Concavity between exact solutions for a sextic potential on the half-line

(a) A particle on the half-line x > 0, with ψ(0) = 0, has H = −d²/dx² + V with V = 9x⁶ − 12x⁴ − 20x² (ħ²/2m = 1). E₀ is its lowest energy. Enclose E₀ using nearby potentials whose lowest states are known in closed form.
(b) As in (a), with V = 9x⁶ − 18x⁴ − 15x².

Bounds, including those on roots, are rounded outwards (lower ones down, upper ones up). Gaps and percentages come from the rounded numbers as printed.

(a) Writing ψ = xf(x) makes f a radial function in 3 dimensions, with ∇²f = f″ + 2f′/x and weight x².

Let λ be the coefficient of x² in V, here −20. The lowest level E(λ) is a minimum of linear functions, so it is concave. With φ = e^(x² − 3x⁴/4),
  Hφ = [(λ + 11)x² − 6]φ
  H(x²φ) = [(λ + 23)x⁴ − 14x² − 6]φ
  H(x⁴φ) = [(λ + 35)x⁶ − 22x⁴ − 20x²]φ
At λ = −12N − 11, H keeps polynomials of degree N in x², times φ. The N + 1 eigenfunctions so found have at most N nodes in x > 0, so they are the lowest.

N = 0, λ = −11: E = −6.

N = 1, λ = −23: the matrix [[−6, −6], [−12, −14]] has the characteristic polynomial E² + 20E + 12, with lowest root −10 − 2√22, between −19.3809 and −19.3808.

N = 2, λ = −35: the matrix [[−6, −6, 0], [−24, −14, −20], [0, −12, −22]] has the characteristic polynomial E³ + 42E² + 140E − 2760, with lowest root between −35.9761 and −35.976.

The chord from N = 0 to 1 lies under the curve, so E₀ ≥ (1/4)(−6) + (3/4)(−19.3809) ≥ −16.0357. The chord from N = 2 to 1, continued, lies over it: E₀ ≤ (5/4)(−19.3808) − (1/4)(−35.9761) ≤ −15.2319.

A rough trial state does no better. Take f = φ = x⁶ e^(−3x²), so that f′/φ = 6/x − 6x. Averaging over the normalized φ², ⟨xⁿ⁺²⟩/⟨xⁿ⟩ = (n + 15)/12, so ⟨1/x²⟩ = 12/13, ⟨x²⟩ = 5/4, ⟨x⁴⟩ = 85/48 and ⟨x⁶⟩ = 1615/576. Then
  kinetic = ⟨36x² − 72 + 36/x²⟩ = 45 − 72 + 432/13 = 81/13
  potential = ⟨9x⁶ − 12x⁴ − 20x²⟩ = 1615/64 − 85/4 − 25 = −1345/64
and E₀ ≤ 81/13 − 1345/64 = −12301/832 < −14.7848.

So −16.0357 ≤ E₀ ≤ −15.2319, a gap of 7.2% of the zero-point energy (11.1). Numerically (uncertified) E₀ ≈ −15.70194. On the same scale the lower bound misses it by 3.0%, and the upper bounds −15.2319 and −14.7848 by 4.2% and 8.3%.

(b) Let λ be the coefficient of x² in V, here −15. With φ = e^(3x²/2 − 3x⁴/4),
  Hφ = [(λ + 6)x² − 9]φ
  H(x²φ) = [(λ + 18)x⁴ − 21x² − 6]φ
  H(x⁴φ) = [(λ + 30)x⁶ − 33x⁴ − 20x²]φ
At λ = −12N − 6, H keeps polynomials of degree N in x², times φ.

N = 0, λ = −6: E = −9.

N = 1, λ = −18: the matrix [[−9, −6], [−12, −21]] has the characteristic polynomial E² + 30E + 117, with lowest root −15 − 6√3, between −25.3924 and −25.3923.

N = 2, λ = −30: the matrix [[−9, −6, 0], [−24, −21, −20], [0, −12, −33]] has the characteristic polynomial (E + 45)(E² + 18E − 15), with lowest root −45.

The chord from N = 0 to 1 lies under the curve, so E₀ ≥ (1/4)(−9) + (3/4)(−25.3924) ≥ −21.2943. The chord from N = 2 to 1, continued, lies over it: E₀ ≤ (5/4)(−25.3923) − (1/4)(−45) ≤ −20.4903.

A rough trial state does no better. Take f = φ = x⁷ e^(−3x²), so that f′/φ = 7/x − 6x. Averaging over the normalized φ², ⟨xⁿ⁺²⟩/⟨xⁿ⟩ = (n + 17)/12, so ⟨1/x²⟩ = 4/5, ⟨x²⟩ = 17/12, ⟨x⁴⟩ = 323/144 and ⟨x⁶⟩ = 2261/576. Then
  kinetic = ⟨36x² − 84 + 49/x²⟩ = 51 − 84 + 196/5 = 31/5
  potential = ⟨9x⁶ − 18x⁴ − 15x²⟩ = 2261/64 − 323/8 − 85/4 = −1683/64
and E₀ ≤ 31/5 − 1683/64 = −6431/320 < −20.0968.

So −21.2943 ≤ E₀ ≤ −20.4903, a gap of 6.5% of the zero-point energy (12.4). Numerically (uncertified) E₀ ≈ −20.95305. On the same scale the lower bound misses it by 2.8%, and the upper bounds −20.4903 and −20.0968 by 3.7% and 6.9%.